A donor in an oblate valley and a parabolic well

The masses along x, y and z are 1, 1 and 0.5. In effective atomic units H = ½p_x² + ½p_y² + p_z² + 0.25z² − 1/r. Enclose E, the lowest level with L_z = m = 1 and even parity under z → −z, in the 3D continuum.

Bounds are rounded outwards (lower ones down, upper ones up). Gaps and percentages come from the printed numbers.

Without the attraction the spectrum starts at E₀ = 0.5, the zero-point energy of the well.

Lowering every inverse mass to 1 and dropping the harmonic term leaves a Coulomb level with n = 2, so E ≥ −1/(2·1·2²) ≥ −0.1250. From above, the trial function r e^(−λr) with nℓ = 2p has ⟨H⟩ = 0.6λ² − 0.5λ + 0.375/λ², and λ = 1 gives E ≤ 0.475.

To prove E ≥ ε, show that H − ε has no negative eigenvalue. For a share t of the kinetic energy, write H − ε = [t(p² + λ²)/2 − 1/r] + W. The bracket is diagonal in the Sturmians, which are Coulomb functions with the common exponent λ and ⟨1/r⟩ = 1. Its entries are tλn − 1, with n = radial nodes + ℓ + 1, so only the first few are negative. W is a sum of squares ‖Xψ‖². Projecting each Xψ on a few Sturmians can only lower it, and leaves a finite matrix (Bazley–Fox).

Take t = 1, λ = 0.4 and ε = 0.1699, so that W = 0.5|p_z − ½iz|² + 0.125z² + 0.0001 in this sector, where |X|² means X†X. Drop the last term, which is positive. Let c₁ to c₈ be ψ's coefficients on (nℓ) = 2p, 3p, 4p, 4f, 5p, 5f, 6p, 6f. The bracket is nonnegative on all others, and on these it gives
  −0.2c₁² + 0.2c₂² + 0.6c₃² + 0.6c₄² + c₅² + c₆² + 1.4c₇² + 1.4c₈².
Projected on n ≤ 4, the term in |p_z − ½iz|² adds
  4.686(c₁ − 1.736c₂ + 1.223c₃ + 2.568c₄ − 0.3420c₅ − 0.9778c₆ + 0.02255c₇ + 0.05904c₈)²
  + 7.523(c₂ − 2.163c₃ − 1.233c₄ + 1.604c₅ + 2.804c₆ − 0.3943c₇ − 1.032c₈)².
The term in z² adds
  5.859(c₁ − (3/2)c₂ + (3√10/10)c₃ + (8√15/15)c₄ − (√5/10)c₅ − (2√30/15)c₆)²
  + 10.25(c₂ − (3√10/5)c₃ − 1.180c₄ + (3√5/5)c₅ + 2.295c₆ − (2√35/35)c₇ − (8√15/35)c₈)².
The sum has the diagonal 10.3, 45.3, 85.0, 82.2, 39.6, 122, 3.74, 17.5. Eliminating c₈ down to c₁ gives the pivots 17.5, 1.59, 15.4, 1.46, 22.6, 0.976, 0.505, 0.012. With no negative pivots, E ≥ 0.1699.

Now every square is projected on n ≤ N + 1 and ℓ ≤ max ℓ + 1. The upper bound is Rayleigh–Ritz's on n ≤ N, with its own λ, and both are checked in interval arithmetic.
N | max ℓ | functions | λ | t | lower | upper | gap/binding | seconds, given λ
2 | 1 | 1 | 0.95 | 0.3 | 0.285 | 0.48 | 1.1 | 0.07
3 | 2 | 2 | 1.2 | 0.21 | 0.290 | 0.44 | 0.82 | 0.06
4 | 3 | 4 | 1.1 | 0.22 | 0.3095 | 0.358 | 0.27 | 0.05
6 | 5 | 9 | 1.1 | 0.21 | 0.3152 | 0.332 | 0.092 | 0.05
8 | 7 | 16 | 1.5 | 0.13 | 0.31655 | 0.3214 | 0.027 | 0.06
11 | 10 | 30 | 1.5 | 0.13 | 0.31700 | 0.3185 | 0.0082 | 0.06
15 | 14 | 56 | 1.5 | 0.13 | 0.317103 | 0.31728 | 9.7e-4 | 0.06
21 | 18 | 108 | 2 | 0.081 | 0.3171126 | 0.317134 | 1.2e-4 | 0.09
29 | 22 | 198 | 2.5 | 0.054 | 0.31711340 | 0.3171162 | 1.5e-5 | 0.1
41 | 28 | 378 | 3 | 0.038 | 0.31711348 | 0.31711362 | 7.7e-7 | 0.3
The binding energy obeys 0.18288638 ≤ E₀ − E ≤ 0.18288652, and relative gaps use its lower end. The earlier lower bounds fall short of the best upper one by 242% (heaviest mass) and 80% (the worked projection).

At N = 29 and ε = 0.31711340, W = 0.473(p_x² + p_y²) + 0.973|p_z − ½iz|² + 0.00675z² + 0.0006366. Without the term in p_x² + p_y², the bound is −0.57; without |p_z − ½iz|², the bound is 0.306; without z², the bound is 0.3105.

Keeping only the lowest angular momenta, at N = 29 and the same λ, with t searched afresh:
max ℓ | its weight in ψ at N = 41 (uncertified) | lower | upper
1 | 0.8472 | 0.273 | 0.43
3 | 0.1209 | 0.3139 | 0.350
5 | 0.0245 | 0.3162 | 0.328
7 | 0.0055 | 0.31687 | 0.3208
9 | 0.0013 | 0.31704 | 0.3185

The best Ritz function's moments (uncertified), with the first trial's in brackets, are ⟨1/r⟩ ≈ 0.329 (0.500), ⟨x² + y²⟩ ≈ 16.1 (6.00), ⟨z²⟩ ≈ 0.963 (1.50), ⟨p_x² + p_y²⟩ ≈ 0.291 (0.800) and ⟨p_z²⟩ ≈ 0.260 (0.200).

Other levels, bounded the same way:
sector | level | lower | upper | level − E ≥ | ≤
m = 0, even in z | 1 | −0.12467 | −0.12461 | −0.44179 | −0.44172
m = 2, even in z | 1 | 0.42308 | 0.42322 | 0.10596 | 0.10611

Varying the coefficient of z²:
coefficient of z² | E₀ | binding at least | at most
0.04 | 0.2 | 0.16480 | 0.16481
0.16 | 0.4 | 0.17870 | 0.17871
0.25 | 0.5 | 0.18288 | 0.18289
0.64 | 0.8 | 0.19101 | 0.19102